The monomer–dimer gas on a three-dimensional net with coordination 4 and 6

The infinite net has sites A, B and C in each cell (r₁,r₂,r₃). The bonds are A–A(1,0,0), A–B, A–B(0,0,−1), A–C(0,−1,0), A–C(0,−1,−1), B–C, B–C(0,0,−1), C–C(1,0,1) and their translates, where a bare letter means cell 0. Dimers cover bonds, no two sharing a site, with activity z = 1/4. Bound the pressure p = lim (ln Z)/N per site.

Bounds are rounded outwards (lower ones down, upper ones up). Gaps and percentages come from the printed numbers.

By Heilmann–Lieb the matching polynomial's roots are real, with squares x ≤ 4(6 − 1) = 20. So p is the mean of g(x) = ½ ln(1 + (1/4)x), whose derivatives alternate in sign. By Godsil, ⟨xᵏ⟩ counts closed walks of length 2k on the tree of self-avoiding paths.

From A or C, the paths of 1, 2, … steps number 6, 26, 114, 498, 2162, and the closed walks of 2, 4, … steps 6, 6² + 4×5 + 2×3 = 62, 6³ + 2×6×26 + 4×5² + 2×3² + 114 = 760, then 10158 and 143120.
From B, the paths of 1, 2, … steps number 4, 20, 92, 388, 1708, and the closed walks of 2, 4, … steps 4, 4² + 4×5 = 36, 4³ + 2×4×20 + 4×5² + 92 = 416, then 5396 and 74736.
With four rings of 4 bonds per cell, the mean first departs from that on the tree of all non-reversing paths at k = 4: 25744/3 − 8×4/3 = 25712/3.

For k = 0, 1, …, the moments mₖ = ⟨xᵏ⟩ begin 1, 16/3, 160/3, 1936/3, 25712/3, 360976/3, 5258800/3, 78666128/3. The means of (20 − x)xᵏ begin 44/3, 160/3, 1264/3, 4336, 51088, 1960720/3.

A Gauss, Radau or Lobatto rule replaces the spectrum by a few weighted nodes with the same moments up to order K, fixing none, one or both ends of x's range as nodes. The others are the roots of a polynomial that is orthogonal under the weight which vanishes at those ends. The rule integrates a Hermite interpolant of g, whose remainder has one sign, so rules with a node at 0 give lower bounds and the others upper bounds.
K = 1: Lobatto gives (11/15) g(0) + (4/15) g(20), so p ≥ 0.238.
   Gauss gives g(16/3), so p ≤ 0.424.
K = 2: Radau gives (7/15) g(0) + (8/15) g(10), so p ≥ 0.334.
   Radau gives (121/135) g(40/11) + (14/135) g(20) ≈ 0.290 + 0.093, so p ≤ 0.383.
K = 3: Lobatto gives (469/1185) g(0) + 0.5579 g(79/10) + (28/605) g(20) ≈ 0 + 0.304 + 0.041, so p ≥ 0.345.
   Gauss, from the roots of 2x² − 29x + 48, gives 0.6793 g((29 − √457)/4) + 0.3207 g((29 + √457)/4) ≈ 0.1323 + 0.2281, so p ≤ 0.361.
K = 4: Radau, from the roots of 21x² − 397x + 1429, gives 0.3021 g(0) + 0.48587 g(4.8372) + 0.21205 g(14.068) ≈ 0 + 0.19257 + 0.15987, so p ≥ 0.3524.
   Radau, from the roots of 469x² − 5783x + 7556, gives 0.61013 g(1.4856) + 0.36815 g(10.845) + 0.02172 g(20) ≈ 0.0963 + 0.2414 + 0.0195, so p ≤ 0.3572.
K = 5: Lobatto, from the roots of 1889x² − 31563x + 95772, gives 0.270014 g(0) + 0.461340 g(3.9845) + 0.258093 g(12.724) + 0.0105534 g(20) ≈ 0 + 0.1594 + 0.1846 + 0.0095, so p ≥ 0.3535.
   Gauss, from the roots of 1295x³ − 30289x² + 172328x − 139376, gives 0.497932 g(0.9660) + 0.353764 g(7.4315) + 0.148304 g(14.992) ≈ 0.05386 + 0.18574 + 0.11551, so p ≤ 0.3552.
K = 6: Radau, from the roots of 8711x³ − 241861x² + 1879796x − 3531356, gives 0.2219 g(0) + 0.400524 g(2.76319) + 0.2686285 g(9.408674) + 0.10897 g(15.593) ≈ 0 + 0.105178 + 0.162468 + 0.086570, so p ≥ 0.35421.
   Radau, from the roots of 96974x³ − 2055319x² + 10280279x − 7008164, gives 0.457405 g(0.80694) + 0.350194 g(6.4051) + 0.187255 g(13.9825) + 0.00514595 g(20) ≈ 0.042028 + 0.167393 + 0.140732 + 0.004610, so p ≤ 0.35477.

Gaps are relative to the last row's midpoint, p ≈ 0.354, and K = 9 is skipped.
K | p ≥ | p ≤ | gap/p
6 | 0.35421 | 0.35477 | 0.16%
7 | 0.35433 | 0.35453 | 0.056%
8 | 0.354417 | 0.354486 | 0.019%
10 | 0.3544423 | 0.3544513 | 0.0025%
11 | 0.3544441 | 0.3544475 | 0.00096%
These rules and 11 exact moments took 1 s. The Mayer series begins 2/3 − 5/6 + 121/72 − 1607/384 ≈ −2.671, with growing terms. Over a range of z, K = 8 gives:
z | p ≥ | p ≤
1/16 | 0.131093 | 0.131094
1/8 | 0.222792 | 0.222796
1/4 | 0.354417 | 0.354486
1/2 | 0.52736 | 0.52811
1 | 0.7376 | 0.7420
5/2 | 1.059 | 1.081

The covered share of the sites is ρ = ⟨zx/(1 + zx)⟩. Its derivatives in x alternate too, and the rules without the top node are Padé approximants. These are the first few.
ρ ≤ 16z/(3 + 16z) ≤ 0.5715
ρ ≥ 16z/(3 + 30z) ≥ 0.3809
ρ ≤ (32z + 144z²)/(6 + 87z + 144z²) ≤ 0.4626
ρ ≥ (336z + 2992z²)/(63 + 1191z + 4287z²) ≥ 0.4310
ρ ≤ (20720z + 277424z² + 418128z³)/(3885 + 90867z + 516984z² + 418128z³) ≤ 0.4440
K = 11 gives 0.440299 ≤ ρ ≤ 0.440334. The Bethe approximation, which ignores rings, gives p ≈ 0.354351, and that lies 0.026% of p below the lower bound.